Heat-bath dynamics of the Blume–Emery–Griffiths chain

Each site of an infinite chain has a spin +, 0 or −. A configuration's weight has a factor 3 for each bond ++ or −− and 1/2 for each spin 0. At rate 1 each site is redrawn given all the others. Bound the generator's gap Δ in equilibrium.

All bounds are rounded outwards (lower ones down, upper ones up). The percentage width comes from the printed bounds, as does the percentage after “at least”, which is rounded down.

Minus the generator is H = Σhᵢ, with projectors hᵢ = 1 − (conditional average over site i). In each context, with a dot for that site, the odds of +:0:− are
18:1:2 in +·+
6:1:2 in +·0 0·+
6:1:6 in +·− −·+
2:1:2 in 0·0
2:1:6 in 0·− −·0
2:1:18 in −·−

Path coupling gives Δ ≥ κ if a one-site difference between two copies always heals faster, by κ, than it spreads. The difference heals at rate 1, and spreads at the total variation by which it shifts a neighbour's law. When the site beyond is +, 0, −, that is:
difference | either side | worst total
+/0 | 4/21, 4/15, 28/117 | 8/15
+/− | 36/91, 4/9, 36/91 | 8/9
0/− | 28/117, 4/15, 4/21 | 8/15
So κ = 1 − 8/9 = 1/9.

H² is H plus anticommutators, and only nearby ones can be negative. They obey {hᵢ,hⱼ} ≥ −c(hᵢ + hⱼ), with c the largest canonical correlation below 1 between the two sites, given the rest. The leading cases, one for each nonzero value:
context | joint weights | c²
+··+ | [[108,6,12], [6,1,2], [12,2,12]] | 670761x² − 97696x + 256 = 0, x = 0.143
+··0 | [[36,6,12], [2,1,2], [4,2,12]] | 331695x² − 57600x + 256 = 0, x = 0.169
+··− | [[36,6,36], [2,1,6], [4,2,36]] | 670761x² − 100192x + 256 = 0, x = 0.147
0··0 | [[12,2,4], [2,1,2], [4,2,12]] | (2025x − 16)(81x − 16) = 0, x = 16/81
So c ≤ 4/9: H² ≥ (1 − 2c)H gives Δ ≥ 1/9.

The transfer matrix on +, 0, − is [[6,1,2], [2,1,2], [2,1,6]]/2. From (x − 2)(2x² − 9x + 2) = 0 its top eigenvalue is (9 + √65)/4, with left vector (1, 0.2656, 1) and right (1, 0.5311, 1). Unrounded, these give P(++) = 0.328487, P(+0) = 0.029078, P(+−) = 0.109496, P(0+) = 0.029078, P(00) = 0.007722, P(0−) = 0.029078, P(−+) = 0.109496, P(−0) = 0.029078, P(−−) = 0.328487.

Upper bounds. A test function Σₓe^(ikx)uₓ gives Δ ≤ f/S, its Dirichlet form over its variance, per site. Below, [w] is 1 where the string w occurs and 0 elsewhere. For u = spin at k = 0, f sums probability × rate × |change|² over one direction of each move that contributes: +(0→+)+ 0.0128 × 6/7 × 1; +(0→+)0 0.00341 × 2/3 × 1; +(0→+)− 0.0128 × 6/13 × 1; +(−→+)+ 0.0257 × 6/7 × 4; +(−→+)0 0.00682 × 2/3 × 4; +(−→+)− 0.0770 × 6/13 × 4; +(−→0)+ 0.0257 × 1/21 × 1; +(−→0)0 0.00682 × 1/9 × 1; +(−→0)− 0.0770 × 1/13 × 1; 0(0→+)+ 0.00341 × 2/3 × 1; 0(0→+)0 0.000905 × 2/5 × 1; 0(0→+)− 0.00341 × 2/9 × 1; 0(−→+)+ 0.00682 × 2/3 × 4; 0(−→+)0 0.00181 × 2/5 × 4; 0(−→+)− 0.0205 × 2/9 × 4; 0(−→0)+ 0.00682 × 1/9 × 1; 0(−→0)0 0.00181 × 1/5 × 1; 0(−→0)− 0.0205 × 1/9 × 1; −(0→+)+ 0.0128 × 6/13 × 1; −(0→+)0 0.00341 × 2/9 × 1; −(0→+)− 0.0128 × 2/21 × 1; −(−→+)+ 0.0770 × 6/13 × 4; −(−→+)0 0.0205 × 2/9 × 4; −(−→+)− 0.231 × 2/21 × 4; −(−→0)+ 0.0770 × 1/13 × 1; −(−→0)0 0.0205 × 1/9 × 1; −(−→0)− 0.231 × 1/21 × 1. S is the Fourier sum of the covariances at all distances, and both come from unrounded values. The best few distinct bounds from each length of string, with k the best multiple of π/2 or π/3 for each u:
u | mean | covariance at distance 0, 1, … | k | S | f | Δ ≤
spin | 0 | 0.934, 0.438, 0.205 | 0 | 2.58 | 0.597 | 0.232
[+] | 0.467 | 0.249, 0.110, 0.0514 | 0 | 0.6630 | 0.1645 | 0.249
[0] | 0.0659 | 0.0615, 0.00338, 0.000186 | 0 | 0.0687 | 0.0610 | 0.888
[+] − [0] | 0.401 | 0.372, 0.117, 0.0518 | 0 | 0.800 | 0.286 | 0.358
[++] | 0.328 | 0.221, 0.123, 0.0546 | 0 | 0.672 | 0.229 | 0.341
[+−] | 0.109 | 0.0975, −0.0120, −0.00597 | π/3 | 0.09724 | 0.1044 | 1.08
[+++] | 0.231 | 0.178, 0.109, 0.0609 | 0 | 0.6190 | 0.2728 | 0.441
[++−] | 0.0770 | 0.0711, −0.00593, −0.00593 | π/3 | 0.0771 | 0.0884 | 1.15
Optimizing u on 2, 3, 4, 5 sites (6, 18, 54, 162 parameters, 0.1 s) gives Δ ≤ 0.2311, 0.2310, 0.2310, 0.2310 at k = 0.

Lower bounds. Let εₘ be the least nonzero level of m consecutive terms with the worst fixed boundary. Terms more than 1 apart commute, so their products are ≥ 0, and ‖h‖ ≤ 1. Squaring the block and adding its translates, as Knabe did, then gives Δ ≥ (mεₘ − 1)/(m − 1). Gosset and Mozgunov's weights j(m + 1 − j) on the terms give (35/32)(ε₅ − 1/7) at m = 5. A semidefinite program also finds a γ for which H² − γH splits into positive m-term pieces and positive distant products, so Δ ≥ γ.
m | largest matrix | εₘ ≥ | that boundary | Knabe | Gosset–Mozgunov | unknowns in the program | γ | seconds
2 | 9 | 5/9 | 0…0 | 1/9 | 1/9 | 27 | 0.2265 | 0.04
3 | 27 | 0.4129 | 0…0 | 0.119 | 0.156 | 324 | 0.2298 | 0.1
4 | 81 | 0.3493 | 0…0 | 0.1324 | 0.177 | – | not run | 0.03
5 | 243 | 0.3148 | 0…0 | 0.1435 | 0.188 | – | not run | 0.2

So 0.2298 ≤ Δ ≤ 0.2310, a width of 0.52% of the upper bound. The level ε₅ exceeds Δ by at least 36%.